Certifying the spin gap of an acyclic C₁₁H₁₃ non-Kekulé triradical in the Pariser–Parr–Pople model

The molecule is C₁₁H₁₃, with the SMILES [CH2]C(=C)C(C([CH2])=C)=C([CH2])C=C. Its 11 carbons, numbered in that order, have one π orbital each, and the 10 bonds are 1–2–3, 4–5–6, 8–9, 10–11, 2–4, 4–8, 5–7 and 8–10. The Hamiltonian is H = −t Σ hᵢⱼ + U Σ nᵢ↑nᵢ↓ + Σ Vᵢⱼ(nᵢ − 1)(nⱼ − 1), where hᵢⱼ = Σσ (c†ᵢσ cⱼσ + h.c.) hops along a bond. Here t = 2.4 eV and U = 11.26 eV. The geometry is idealized as flat, with bonds of 1.4 Å and 120° angles; 1–2–4–5, 2–4–5–7, 2–4–8–9 and 4–8–10–11 are trans. The last sum has each pair of atoms once. At r Å apart, Vᵢⱼ is Ohno's form U/√(1 + (Ur/14.4)²) rounded to 0.01 eV, which at the shortest distances gives 7.59 eV at 1.40 Å, 5.25 eV at 2.425 Å and 4.68 eV at 2.80 Å.

For 11 π electrons in this finite lattice model, E(S) is the lowest energy with total spin S. Which spin lies lowest, and by how much?

Bounds are rounded outwards (lower ones down, upper ones up). Gaps and ratios come from the rounded numbers.

The Hückel levels are ±5.4126, ±3.7397, ±3.3941, ±1.6729 and 0 (three times) eV, so 11 free electrons leave an open shell, with three in the three orbitals at 0 eV. That level is spanned by |1⟩ − |3⟩, |6⟩ − |7⟩ and |1⟩ − |4⟩ + |6⟩ + |9⟩. Atoms 1, 3, 4, 6, 7, 9 and 10 form one sublattice, against four in the other, so Ovchinnikov's rule suggests S = 3/2. The table has the first four of the six possible spins.

S | multiplets | free electrons | E(S) ≤ (Lanczos vector)
1/2 | 104,544 | −28.44 | −20.092
3/2 | 81,675 | −28.44 | −20.313
5/2 | 24,200 | −25.09 | −17.934
7/2 | 2,904 | −18.30 | −12.824

The trial states suggest Δ = E(1/2) − E(3/2) ≈ 0.221 eV, but a positive lower bound on Δ needs a lower bound on E(1/2) above −20.313 eV. We minimize ⟨H⟩ over moments for which ⟨A†B⟩ is a positive semidefinite matrix, and verify the dual solution in interval arithmetic. The sector enters as ⟨A†Z⟩ = 0 for Z = Σnᵢ − 11 and the total Sᶻ − S and S⁺, which annihilate a multiplet's top state. Moments are averaged over particle–hole conjugation. Rung 0 draws A and B from 1, cᵢσ, nᵢ, nᵢ↑nᵢ↓, cᵢ↑cᵢ↓ and the spins Sᵢ, and each later rung adds a family, all together with adjoints, spin-rotated images and i ↔ j.

rung | added | moments | seconds | E(1/2) ≥ | E(3/2) ≥ | Δ ≥ | Δ ≤
0 | – | 462 and 462 | 0.5 | −28.439 | −28.439 | −8.126 | 8.347
1 | nᵢ↓cᵢ↑ on the 11 atoms | 627 and 627 | 0.9 | −24.108 | −23.413 | −3.795 | 3.321
2 | c†ᵢσ cⱼσ′ and cᵢσ cⱼσ′ on the 10 bonds | 1417 and 1417 | 6.7 | −21.492 | −21.035 | −1.179 | 0.943
3 | Sᶻᵢcⱼ↑ + S⁻ᵢcⱼ↓ on the 10 bonds | 1905 and 1905 | 13 | −20.884 | −20.766 | −0.571 | 0.674
4 | nᵢcⱼ↑ on the 10 bonds | 2662 and 2662 | 33 | −20.729 | −20.633 | −0.416 | 0.541
5 | c†ⱼ↓cᵢ↑cᵢ↓ on the 10 bonds | 3675 and 3675 | 71 | −20.635 | −20.566 | −0.322 | 0.474

No rung proves Δ > 0: the last leaves 0.543 eV between the bounds on E(1/2), which is 2.5 times the expected gap. The differences of each rung's two lower bounds, −0.695, −0.457, −0.118, −0.096 and −0.069 eV from rung 1 on, are only estimates, and rungs 1, 2, 3, 4 and 5 have the sign opposite to the trial states'.

Fixing Sᶻ = 1/2 alone could never prove this order, since the quartet has such a component too. At rung 3 the bound with no condition on the spin is −20.974 eV, against −20.884 eV for S = 1/2.

Some uncertified moments at rung 5, beside the trial states', are:

moment | S = 1/2, optimum | S = 1/2, trial | S = 3/2, optimum | S = 3/2, trial
⟨Sᶻ₁⟩ | 0.093 | 0.044 | 0.328 | 0.335
⟨Sᶻ₂⟩ | −0.026 | −0.032 | −0.081 | −0.093
⟨Sᶻ₃⟩ | 0.093 | 0.047 | 0.326 | 0.334
⟨Sᶻ₄⟩ | 0.110 | 0.227 | 0.205 | 0.232
⟨Sᶻ₅⟩ | −0.026 | −0.033 | −0.080 | −0.092
⟨Sᶻ₆⟩ | 0.093 | 0.052 | 0.327 | 0.337
⟨Sᶻ₇⟩ | 0.093 | 0.053 | 0.326 | 0.334
⟨Sᶻ₈⟩ | −0.024 | −0.059 | −0.047 | −0.063
⟨h₁₂⟩ | 1.159 | 1.198 | 1.170 | 1.180
⟨h₂₃⟩ | 1.163 | 1.204 | 1.175 | 1.184
⟨h₂₄⟩ | 0.876 | 0.747 | 0.851 | 0.824
⟨h₄₅⟩ | 0.882 | 0.764 | 0.858 | 0.835
⟨h₄₈⟩ | 0.984 | 0.975 | 0.949 | 0.899
⟨h₅₆⟩ | 1.158 | 1.190 | 1.169 | 1.175
⟨h₅₇⟩ | 1.161 | 1.201 | 1.173 | 1.182
⟨h₈₉⟩ | 1.372 | 1.400 | 1.394 | 1.461
electrons per orbital at −3.3941 | 1.931 | 1.917 | 1.931 | 1.929
electrons per orbital at −1.6729 | 1.890 | 1.885 | 1.870 | 1.883
electrons per orbital at 0.0000 | 1.000 | 1.000 | 1.000 | 1.000
electrons per orbital at 1.6729 | 0.110 | 0.115 | 0.130 | 0.117
electrons per orbital at 3.3941 | 0.069 | 0.083 | 0.069 | 0.071

For the plain Hubbard model on the same graph, in units of t, the first rungs give these lower bounds on Δ.

model | E(3/2) ≤ | E(1/2) ≤ | difference | rung 1 | rung 2 | rung 3
Hubbard, U = 1t | −9.698 | −9.639 | 0.059 | −0.333 | −0.273 | −0.078
Hubbard, U = 2t | −7.948 | −7.863 | 0.085 | −0.625 | −0.487 | −0.152
Hubbard, U = 4t | −5.506 | −5.413 | 0.093 | −0.973 | −0.709 | −0.238